Is there a gap in a qubit chain with the move 011 ↔ 101 ↔ 110?

Each site of an infinite chain has the states |0⟩, |1⟩, and H = Σhᵢ, where hᵢ acts on 3 consecutive sites as P₁ + (1/2)P₂, with orthogonal projectors on
P₁: 3|011⟩ − 2|101⟩ − |110⟩
P₂: the span of |100⟩, |111⟩
Bound Δ, the infimum of the positive spectrum over all finite defects and domain walls between zero-energy states.

All bounds are rounded outwards (lower ones down, upper ones up). The percentage width comes from the printed bounds, as does the percentage after “at least”, which is rounded down.

The moves conserve the count N(1). Up to period 3, the repeating pattern on which no term acts is 0.

Upper bounds. H maps a finite defect in such patterns only to other shapes and positions of it, and any positive level among these is at least Δ. A search of hundreds of defects for low levels gave this example:
- …000 1 000… cannot move. On it H = 1/2.

On 4 sites, h₁+h₂ splits the strings on which it acts into connected classes:
0011 0101 0110 1010 1100: [[9,−6,−3,0,0], [−6,4,2,0,0], [−3,2,10,−6,−3], [0,0,−6,4,2], [0,0,−3,2,8]]/14, characteristic polynomial x²(392x³ − 980x² + 752x − 173), eigenvalues 0 (×2), 0.427, 0.833, 1.24
0100 (and 2 more with this spectrum): 1/2
0111 1011 1101 1110: [[16,−6,−3,0], [−6,13,−4,−3], [−3,−4,5,2], [0,−3,2,8]]/14, characteristic polynomial 784x⁴ − 2352x³ + 2204x² − 692x + 49, eigenvalues 0.0986, 0.438, 0.965, 1.50
1111: 1

On 5 sites, h₁+h₂+h₃ has these classes:
00011 00101 00110 01010 01100 10100 11000: [[9,−6,−3,0,0,0,0], [−6,4,2,0,0,0,0], [−3,2,10,−6,−3,0,0], [0,0,−6,4,2,0,0], [0,0,−3,2,17,−6,−3], [0,0,0,0,−6,11,2], [0,0,0,0,−3,2,8]]/14, characteristic polynomial x²(2x − 1)(784x⁴ − 3136x³ + 4408x² − 2566x + 519), eigenvalues 0 (×2), 0.467, 1/2, 0.762, 1.14, …
00100 (and 5 more with this spectrum): 1/2
the 10 strings connected to 00111: eigenvalues 0.0813, 0.123, 0.398, 0.588, …
01111 10111 11011 11101 11110: [[23,−6,−3,0,0], [−6,20,−4,−3,0], [−3,−4,14,−4,−3], [0,−3,−4,12,2], [0,0,−3,2,15]]/14, characteristic polynomial (14x − 17)(2x − 3)(196x³ − 644x² + 577x − 144), eigenvalues 0.425, 0.866, 17/14, 3/2, …
11111: 3/2

Lower bounds. Let εₘ be the least nonzero level of m consecutive terms with open ends. Terms more than 2 apart commute, so their products are ≥ 0, and ‖h‖ ≤ 1. Squaring the block and adding its translates, as Knabe did, then gives Δ ≥ (mεₘ − 2²)/(m − 2), which no length below makes positive. More flexibly, a semidefinite program makes Σᵢⱼhᵢhⱼ/(m − |i − j|) − γΣhᵢ/m + Y⊗1 − 1⊗Y ≥ 0 on the block, where Y acts on the excited states of m − 1 terms, within each class of strings that they connect. Over all translates Y cancels and only distant products are missing, so H² ≥ γH and Δ ≥ γ.
m | largest matrix | εₘ ≥ | in the class of | unknowns in Y | γ | seconds
3 | 10 | 0.0813 | 00111 | 20 | fails (≈ −0.094) | 0.03
4 | 20 | 0.0908 | 000111 | 92 | 0.148 | 0.1
5 | 35 | 0.0909 | 0000111 | 390 | 0.433 | 0.2
6 | 70 | 0.0909 | 00000111 | 1546 | 0.4911 | 2
7 | 126 | 0.0909 | 000000111 | 5993 | 0.499999 | 31
8 | 252 | 0.0909 | 0000000111 | – | not run | 0.1

What mattered at m = 6. Each version of that inequality is limited by a worst block state (uncertified), whose products at distance 0, 1, … add up to about the best γ, in units of its energy. With Y = 0 it has ≈0, ≈0, 12, 29, 28, 31% of its energy on successive terms, whereas Y forces equal shares.
version | % of its energy in the leading parts of h | products by distance | γ
Y = 0 | P₂: 60, P₁: 40 | 0.698, −0.300, −0.532, 0.004, 0.0001, ≈0 | none
no products beyond distance 2 | P₂: 57, P₁: 43 | 0.716, −0.178, −0.389 | 0.149
full | P₂: 67, P₁: 33 | 0.666, −0.170, −0.254, 0.073, 0.160, 0.016 | 0.4911

So 0.499999 ≤ Δ ≤ 1/2, a width of under 0.001% of the upper bound. The level ε₈ ≤ 0.0910, with ≈0, ≈0, ≈0, ≈0, 18, 27, 31, 24% of its energy on successive terms, lies at least 81% below Δ: the ends put it inside the bulk gap.